From D towards DQG, one inequality at a time: the nitrosomethyl cation (H₂CNO⁺), (6e, 6o)

The model geometry is planar C2v, with these bond lengths in Å: C–N 1.24; N–O 1.13; each C–H 1.10. Angles: C–N–O 180°, H1–C–N 118°. H is the Coulomb Hamiltonian of 6 electrons in the 6 natural orbitals of a ¹A₁ CASSCF/cc-pVDZ solution, with 8 inner orbitals (6 a₁, 1 b₁, 1 b₂) kept full. This finite model is defined by its integrals in double precision, and its lower bounds say nothing about the continuum.

Orbitals (C2v labels; main atomic weights):
1 (a₁): σ(N–O); O 2p 57%, N 2p 27%
2 (b₁): π(C–N); N 2p 53%, C 2p 43%
3 (b₂): in-plane π(N–O); O 2p 54%, N 2p 44%
4 (b₂): in-plane π*(N–O); N 2p 50%, O 2p 44%
5 (b₁): π*(C–N); C 2p 55%, N 2p 35%
6 (a₁): σ*(N–O); O 2p 33%, N 2s 26%, N 2p 22%

The determinant Φ with occupations |222000⟩ lies at −167.9240 hartree. E is H's lowest singlet eigenvalue, in millihartree (mEh) from there, and −E will be called the correlation energy. Starting from the D lower bound, how much does each short violated inequality of type Q or G buy?

Energy bounds are rounded outwards (lower ones down, upper ones up). The gaps and percentages that follow come from the printed numbers.

⟨H⟩ is linear in the one- and two-electron density matrices (the moments), so its minimum under conditions that every state obeys is a lower bound, here certified in interval arithmetic. The minimizing moments are called the optimum. With annihilators a, occupations n = a†a and their total N, ⟨B†B⟩ ≥ 0 for any linear combination B of monomials aa (D), a†a† (Q) or a†a (G). The moments are spin-invariant, and obey the sum rules ⟨X(N − 6)⟩ = ⟨XS_z⟩ = 0 for X = 1 or a†a.

Full CI (55 ¹A₁ functions) gives a state Ψ with the leading weights |222000⟩ 0.916, |202020⟩ 0.033, |220200⟩ 0.031, |121101⟩ 0.012, |022002⟩ 0.0038, |211110⟩ 0.0013 and occupations 1.978, 1.928, 1.921, 0.079, 0.072, 0.023. Ψ proves E ≤ −122.33 and is numerically exact, so a lower bound's gap to that is its own slack. D gives E ≥ −1795.9, a gap of 1368% of the correlation energy, and DQG gives E ≥ −128.58 (5.1%, in 0.06 s). Each step below finds a few monomials that expose a violation in the last optimum, imposes the condition on all their combinations (a small block of its matrix), and minimizes again. Progress is given as a share of the way from D to DQG. Moments are uncertified, and those of the D optimum include the occupations 2.890, 2.804, 0.000, 0.000, 0.196, 0.110.

Step 1. The optimum violates G on orbitals 1 [σ(N–O)] and 2 [π(C–N)]. For B = a†₁↑a₂↓, B†B = (1−n₁↑)n₂↓ = n₂↓ − n₁↑n₂↓ has the mean 0.010 in Ψ, but −2.641 in that optimum. Then E ≥ −1379.9, up by 416.0, and 25% of the way.

Step 2. The optimum violates G on orbitals 1 [σ(N–O)] and 3 [in-plane π(N–O)]. Take B₁ = a†₃↑a₁↓ and B₂ = a†₁↑a₃↓.
rounded mean of | Ψ | after step 1
B₁†B₁ = n₁↓(1−n₃↑) = n₁↓ − n₁↓n₃↑ | 0.035 | −0.465
B₂†B₂ = (1−n₁↑)n₃↓ = n₃↓ − n₁↑n₃↓ | 0.006 | −0.528
B₁†B₂ = a†₁↓a₃↑a†₁↑a₃↓ = −a†₁↑a†₁↓a₃↓a₃↑ | −0.004 | 1.969
The last column's −0.528 for B₂ is already impossible, and the cross term makes it worse. For B = B₁ − B₂, ⟨B†B⟩ = −0.465 − 0.528 − 2×1.969 = −4.931, against 0.049 in Ψ. Then E ≥ −1168.0, up by 211.9, and 38% of the way.

Step 3. The optimum violates Q on orbitals 1 [σ(N–O)] and 3 [in-plane π(N–O)]. Take B₁ = a†₁↑a†₃↓ and B₂ = a†₁↓a†₃↑.
rounded mean of | Ψ | after step 2
B₁†B₁ = (1−n₁↑)(1−n₃↓) = 1 − n₁↑ − n₃↓ + n₁↑n₃↓ | 0.005 | −0.319
B₂†B₂ = (1−n₁↓)(1−n₃↑) = 1 − n₁↓ − n₃↑ + n₁↓n₃↑ | 0.005 | −0.319
B₁†B₂ = a₃↓a₁↑a†₁↓a†₃↑ = a†₁↓a†₃↑a₃↓a₁↑ | −0.003 | 1.276
The last column's −0.319 for B₁ is already impossible, and the cross term makes it worse. For B = B₁ − B₂, ⟨B†B⟩ = −0.319 − 0.319 − 2×1.276 = −3.190, against 0.016 in Ψ. Then E ≥ −1109.2, up by 58.8, and 41% of the way.

Step 4. The optimum violates Q on orbital 2 [π(C–N)]. For B = a†₂↑a†₂↓, B†B = (1−n₂↑)(1−n₂↓) = 1 − n₂↑ − n₂↓ + n₂↑n₂↓ has the mean 0.035 in Ψ, but −0.848 in that optimum. Then E ≥ −1066.9, up by 42.3, and 44% of the way.

Step 5. The optimum violates G on orbitals 1 [σ(N–O)], 3 [in-plane π(N–O)] and 4 [in-plane π*(N–O)]. Take B₁ = a†₁↑a₃↓ and B₂ = a†₁↑a₄↓.
rounded mean of | Ψ | after step 4
B₁†B₁ = (1−n₁↑)n₃↓ = n₃↓ − n₁↑n₃↓ | 0.006 | 0.000
B₂†B₂ = (1−n₁↑)n₄↓ = n₄↓ − n₁↑n₄↓ | 0.005 | −0.135
B₁†B₂ = (1 − n₁↑)a†₃↓a₄↓ | 0.000 | −0.540
The last column's −0.135 for B₂ is already impossible, and the cross term makes it worse. For B = B₁ + B₂, ⟨B†B⟩ = 0.000 − 0.135 − 2×0.540 = −1.215, against 0.011 in Ψ. Then E ≥ −949.6, up by 117.3, and 51% of the way.

Step 6. The optimum violates G on orbitals 3 [in-plane π(N–O)] and 4 [in-plane π*(N–O)]. Take B₁ = a†₄↓a₃↓ and B₂ = a†₃↑a₄↑.
rounded mean of | Ψ | after step 5
B₁†B₁ = n₃↓(1−n₄↓) = n₃↓ − n₃↓n₄↓ | 0.959 | 0.396
B₂†B₂ = (1−n₃↑)n₄↑ = n₄↑ − n₃↑n₄↑ | 0.038 | −0.156
B₁†B₂ = a†₃↓a₄↓a†₃↑a₄↑ = a†₃↑a†₃↓a₄↓a₄↑ | −0.176 | −0.672
The last column's −0.156 for B₂ is already impossible, and the cross term makes it worse. For B = B₁ + B₂, ⟨B†B⟩ = 0.396 − 0.156 − 2×0.672 = −1.104, against 0.645 in Ψ. Then E ≥ −903.0, up by 46.6, and 54% of the way.

Step 7. The optimum violates Q on orbital 1 [σ(N–O)]. For B = a†₁↑a†₁↓, B†B = (1−n₁↑)(1−n₁↓) = 1 − n₁↑ − n₁↓ + n₁↑n₁↓ has the mean 0.005 in Ψ, but −0.371 in that optimum. Then E ≥ −880.0, up by 23.0, and 55% of the way.

Step 8. The optimum violates Q on orbitals 1 [σ(N–O)] and 2 [π(C–N)]. Take B₁ = a†₁↑a†₁↓ and B₂ = a†₂↑a†₂↓.
rounded mean of | Ψ | after step 7
B₁†B₁ = (1−n₁↑)(1−n₁↓) = 1 − n₁↑ − n₁↓ + n₁↑n₁↓ | 0.005 | 0.000
B₂†B₂ = (1−n₂↑)(1−n₂↓) = 1 − n₂↑ − n₂↓ + n₂↑n₂↓ | 0.035 | 0.000
B₁†B₂ = a₁↓a₁↑a†₂↑a†₂↓ = a†₂↑a†₂↓a₁↓a₁↑ | 0.002 | −0.487
In the last column B₁ has a mean square of about zero, which by Cauchy–Schwarz leaves no room for such a cross term. For B = B₁ + B₂, ⟨B†B⟩ = 0.000 + 0.000 − 2×0.487 = −0.974, against 0.044 in Ψ. Then E ≥ −876.6, up by 3.4, and 55% of the way.

Step 9. The optimum violates Q on orbitals 2 [π(C–N)] and 3 [in-plane π(N–O)]. Take B₁ = a†₃↑a†₃↓ and B₂ = a†₂↑a†₂↓.
rounded mean of | Ψ | after step 8
B₁†B₁ = (1−n₃↑)(1−n₃↓) = 1 − n₃↑ − n₃↓ + n₃↑n₃↓ | 0.033 | 0.117
B₂†B₂ = (1−n₂↑)(1−n₂↓) = 1 − n₂↑ − n₂↓ + n₂↑n₂↓ | 0.035 | 0.000
B₁†B₂ = a₃↓a₃↑a†₂↑a†₂↓ = a†₂↑a†₂↓a₃↓a₃↑ | 0.002 | −0.655
In the last column B₂ has a mean square of about zero, which by Cauchy–Schwarz leaves no room for such a cross term. For B = B₁ + B₂, ⟨B†B⟩ = 0.117 + 0.000 − 2×0.655 = −1.193, against 0.072 in Ψ. Then E ≥ −870.3, up by 6.3, and 56% of the way.

Step 10. The optimum violates G on orbitals 1 [σ(N–O)], 2 [π(C–N)] and 5 [π*(C–N)]. Take B₁ = a†₁↑a₂↓ and B₂ = a†₁↑a₅↓.
rounded mean of | Ψ | after step 9
B₁†B₁ = (1−n₁↑)n₂↓ = n₂↓ − n₁↑n₂↓ | 0.010 | 0.000
B₂†B₂ = (1−n₁↑)n₅↓ = n₅↓ − n₁↑n₅↓ | 0.001 | −0.098
B₁†B₂ = (1 − n₁↑)a†₂↓a₅↓ | 0.000 | −0.371
The last column's −0.098 for B₂ is already impossible, and the cross term makes it worse. For B = B₁ + B₂, ⟨B†B⟩ = 0.000 − 0.098 − 2×0.371 = −0.840, against 0.011 in Ψ. Then E ≥ −827.9, up by 42.4, and 58% of the way.

Some later steps, taken in the same way:
step | type | the block's lowest eigenvalue | E ≥ | of the way | gap over −E
15 | G | −0.16 | −675.2 | 67% | 452%
20 | G | −0.27 | −523.5 | 76% | 328%
30 | Q | −0.054 | −414.4 | 83% | 239%
40 | Q | −0.047 | −370.1 | 86% | 203%

At step 10, withdrawing the block of step 1, 2, 3, 4, 5, 6, 7, 8, 9 or 10 would cost under 0.1, 88.6, 317.4, under 0.1, 124.3, 80.7, under 0.1, 6.2, 5.5 or 42.4 mEh. After step 40, the whole matrices still have an eigenvalue of −0.085 in Q and −0.62 in G.